Ground-state phase diagram of the hard-core lattice gas on the Cairo pentagonal lattice

The infinite Cairo pentagonal lattice has sites (0,0), (4,4) of type A and (1,−3), (−3,−1), (3,1), (−1,3) of type B, repeated with periods (8,0) and (0,8), with metric R² = x² + y². Each site has an occupation n = 0 or 1, and H = Σ V nᵢnⱼ − Σ μ nᵢ, counting each pair once, with couplings labelled by symmetry class. No two particles may form a pair of class 1, 2 or 3.

class | R² | example | pairs per site
1 | 8 | (5,−1) to (3,1), B–B | 1/3
2 | 10 | (0,0) to (3,1), A–B | 4/3
3 | 20 | (3,1) to (−1,3), B–B | 4/3
4 | 26 | (0,0) to (1,5), A–B | 4/3
6 | 40 | (−3,−1) to (3,1), B–B | 2/3

Bound the ground-state energy per site, E₀, for all real V₄, V₆, μ_A and μ_B.

With spatial averages θ = ⟨n⟩ and P = ⟨nᵢnⱼ⟩, the energy per site is E = −(1/3)μ_A θ_A − (2/3)μ_B θ_B + (4/3)V₄P₄ + (2/3)V₆P₆. An inequality that holds in every state of a small cluster can be averaged over all the cluster's symmetry images. That makes it a linear constraint on these moments in any configuration, periodic or not. Below, a, b, c, … are the values on a cluster's sites, in order, and brackets give the classes of their pairs.

On the pair a (0,0), b (1,5) [types AB; in class 4], L₁ = ⟨b(1−a)⟩ = θ_B − P₄ ≥ 0.
On (−3,−1), (3,1) [types BB; in class 6], L₂ = ⟨a(1−b)⟩ = θ_B − P₆ ≥ 0.
On the sites of L₁, L₃ = ⟨a(1−b)⟩ = θ_A − P₄ ≥ 0.
On the 4-site cluster a (0,0), b (5,−1), c (4,4), d (−1,3) [types ABAB; da excluded; ab, bc, cd in class 4], one of a = b, b = c, c = d, d ≠ a must fail. Their failure rates obey 3(θ_A + θ_B − 2P₄) + (1 − θ_A − θ_B) ≥ 1, or L₄ = θ_A + θ_B − 3P₄ ≥ 0.
On a (0,0), b (1,5), c (7,3), d (5,−1) [types ABBB; cd excluded; ab, da in 4; bc in 6], one of a = b, b = c, c ≠ d, d = a must fail. Their failure rates obey 2(θ_A + θ_B − 2P₄) + (2θ_B − 2P₆) + (1 − 2θ_B) ≥ 1, or L₅ = θ_A + θ_B − 2P₄ − P₆ ≥ 0.
On the centred square a (1,−3), b (−3,−1), c (0,0), d (3,1), e (−1,3) [types BBABB; ab, ac, ad, bc, be, cd, ce, de excluded; ae, bd in 6], the integer N = a+b+c+d+e has ⟨N⟩ = θ_A + 4θ_B and ⟨N²⟩ = θ_A + 4θ_B + 4P₆, so (N−1)(N−2) ≥ 0 gives L₆ = 1 − θ_A − 4θ_B + 2P₆ ≥ 0.
On a (1,−3), b (0,0), c (−5,1), d (3,1), e (−1,3), f (1,5) [types BABBBB; ab, ad, bd, be, ce, de, df, ef excluded; bc, bf in 4; ae in 6; ac, cf in a further class 7, with R² = 52; af, cd in a further class 9, with R² = 64], N = b+c+d+2e+f−a has ⟨N⟩ = θ_A + 4θ_B and ⟨N²⟩ = θ_A + 8θ_B + 4P₄ − 4P₆, so (N−1)(N−2) ≥ 0 gives L₇ = 1 − θ_A − 2θ_B + 2P₄ − 2P₆ ≥ 0.
On a (1,−3), b (−3,−1), c (0,0), d (−5,1), e (3,1), f (−1,3), g (1,5) [types BBABBBB], add these lines, whose means follow the arrows:
  c → θ_A
  a + b − (d + e + f + g) → −2θ_B
  −(cd + cg) → −2P₄
  −(af + be) → −2P₆
  2dg − (ad + bg) → 0, in class 7
  de − ag → 0, in class 9
Over 19 allowed states the least sum is −1, so L₈ = 1 + θ_A − 2θ_B − 2P₄ − 2P₆ ≥ 0.
On a (4,−4), b (1,−3), c (−3,−1), d (5,−1), e (0,0), f (8,0), g (3,1), k (−1,3), l (7,3), m (4,4), o (1,5), p (−3,7), r (5,7) [types ABBBAABBBABBB], add:
  5(e + m) → 10θ_A
  2g + c + r − (k + o) − 2p → 0
  −2(ag + fg) − 3(eo + km) − 4(de + dm) → −18P₄
  −(bk + lo) − 3(cg + gr) → −8P₆
  2af − 2em → 0, in a further class 5, with R² = 32
  dk + do − (co + kr) → 0, in class 7
  2(ac + fr) − 2(bm + el) → 0, in a further class 8, with R² = 58
  2(cp + pr) − 2(cd + dr) → 0, in class 9
Over 196 allowed states the least sum is −2, so L₉ = 1 + 5θ_A − 9P₄ − 4P₆ ≥ 0.
On a (0,−8), b (3,−7), c (7,−5), d (−4,−4), e (4,−4), f (1,−3), g (9,−3), k (−3,−1), l (5,−1), m (0,0), o (8,0), p (3,1), r (11,1), s (−1,3), t (7,3), u (4,4), v (12,4), w (1,5), β (5,7), γ (8,8) [types ABBAABBBBAABBBBAABBA], add:
  3(e + m + o + u) → 12θ_A
  −4(l + p) → −8θ_B
  −2(af + co + df + eg + mw + su + tv + tγ) − 3(ep + lm + lu + op) → −28P₄
  2(ad + vγ) − 2(em + ou) → 0, in class 5
  2(cp + gp + ls + lw) − 2(bg + cr + kw + sβ) → 0, in class 7
  2(ac + ds + gv + wγ) − 2(et + fo + fu + mt) → 0, in class 8
Over 4,131 allowed states the least sum is −4, so L₁₀ = 1 + 3θ_A − 2θ_B − 7P₄ ≥ 0.

These, with the obvious P₄ ≥ 0 and P₆ ≥ 0, enclose a polytope with 12 vertices. As E is linear, its least value at a vertex bounds E₀ from below.

vertex | k with Lₖ = 0 | θ_A | θ_B | P₄ | P₆ | E
I | 1, 2, 6, 7 | 1 | 0 | 0 | 0 | −μ_A/3
II | 3, 6 | 0 | 1/4 | 0 | 0 | −μ_B/6
III | 1, 2, 3, 4, 5 | 0 | 0 | 0 | 0 | 0
IV | 1, 2, 4, 5, 6, 7, 8 | 1/2 | 1/4 | 1/4 | 1/4 | (2V₄ + V₆ − μ_A − μ_B)/6
V | 2, 3, 5, 7, 8, 9 | 0 | 1/4 | 0 | 1/4 | (V₆ − μ_B)/6
VI | 1, 4, 6 | 1/3 | 1/6 | 1/6 | 0 | (2V₄ − μ_A − μ_B)/9
VII | 3, 6, 7, 8 | 0 | 1/3 | 0 | 1/6 | (V₆ − 2μ_B)/9
VIII | 3, 4, 5, 9, 10 | 1/8 | 1/4 | 1/8 | 1/8 | (4V₄ + 2V₆ − μ_A − 4μ_B)/24
IX | 3, 4, 6, 10 | 1/8 | 1/4 | 1/8 | 1/16 | (4V₄ + V₆ − μ_A − 4μ_B)/24
X | 3, 6, 8, 9, 10 | 1/10 | 3/10 | 1/10 | 3/20 | (4V₄ + 3V₆ − μ_A − 6μ_B)/30
XI | 3, 4, 6 | 1/9 | 2/9 | 1/9 | 0 | (4V₄ − μ_A − 4μ_B)/27
XII | 4, 5, 6, 8, 9, 10 | 3/11 | 3/11 | 2/11 | 2/11 | (8V₄ + 4V₆ − 3μ_A − 6μ_B)/33

Periodic structures realize these:
I: particles on type A and vacancies on type B.
II: particles only where x ≡ 3 mod 8 (6-site cell).
III: the empty lattice.
IV: particles only where x + y ≡ 0, 6, 10 mod 16 (12-site cell).
V: particles only where x − y ≡ 2, 14 mod 16 (12-site cell).
VI: particles only where 5x + y ≡ 0 mod 12 (18-site cell).
VII: particles only where y ≡ 1 mod 6 (18-site cell).
VIII: particles only at (5,−1), (−1,3), (4,4), (9,5), (3,9), with periods (16,0), (0,16) (24-site cell).
IX: particles only where 2x − 3y ≡ 0, 13, 19 mod 32 (24-site cell).
X: particles only where 4x + 3y ≡ 0, 11, 17, 19, 21, 23, 29 mod 40 (30-site cell).
XI: particles only at (11,−7), (−1,−5), (5,−1), (0,0), (−5,1), (1,5), (13,7), (7,11), (12,12), (−7,13), with periods (24,0), (0,24) (54-site cell).

No structure was found for XII, so the bounds do not meet everywhere. At μ_A = −1, μ_B = 2, V₄ = −1, V₆ = 0, for example, XII and IV give −17/33 ≤ E₀ ≤ −1/2, a gap of 1.8% of the range of the realized vertices' energies, −1/2 to 1/3. A realized vertex is a ground state wherever no adjacent vertex (in brackets) is lower, for example:
IX: V₆ ≥ 0 (VIII), 7V₆ + μ_A ≥ 4V₄ + 4μ_B (X), μ_A + 4μ_B ≥ 4V₄ + 9V₆ (XI), 20V₄ + 21V₆ ≥ 13μ_A + 4μ_B (XII).
X: 2V₆ + μ_A + μ_B ≥ 4V₄ (V), V₆ + 3μ_A ≥ 12V₄ + 2μ_B (VII), 4V₄ + 4μ_B ≥ 2V₆ + μ_A (VIII), 4V₄ + 4μ_B ≥ 7V₆ + μ_A (IX), 36V₄ + 7V₆ + 6μ_B ≥ 19μ_A (XII).
XI: 2μ_A ≥ 8V₄ + μ_B (II), μ_A + 4μ_B ≥ 4V₄ (III), 2V₄ + μ_B ≥ 2μ_A (VI), 4V₄ + 9V₆ ≥ μ_A + 4μ_B (IX).

The last table starts from the box in which each moment has its own range, and admits the Lₖ by cluster size. It counts the region's vertices and those that a structure realizes. The searches whose results were kept took 0.5 s, with candidate clusters and inequalities already listed.

inequalities | vertices | realized | relative volume
none | 16 | 2 | 660
up to 2 sites | 8 | 2 | 138
up to 4 sites | 13 | 2 | 106
up to 5 sites | 8 | 6 | 1.33
up to 6 sites | 10 | 8 | 1.01
up to 7 sites | 9 | 8 | 1.001
up to 13 sites | 12 | 10 | 1.0002
up to 20 sites | 12 | 11 | 1.0000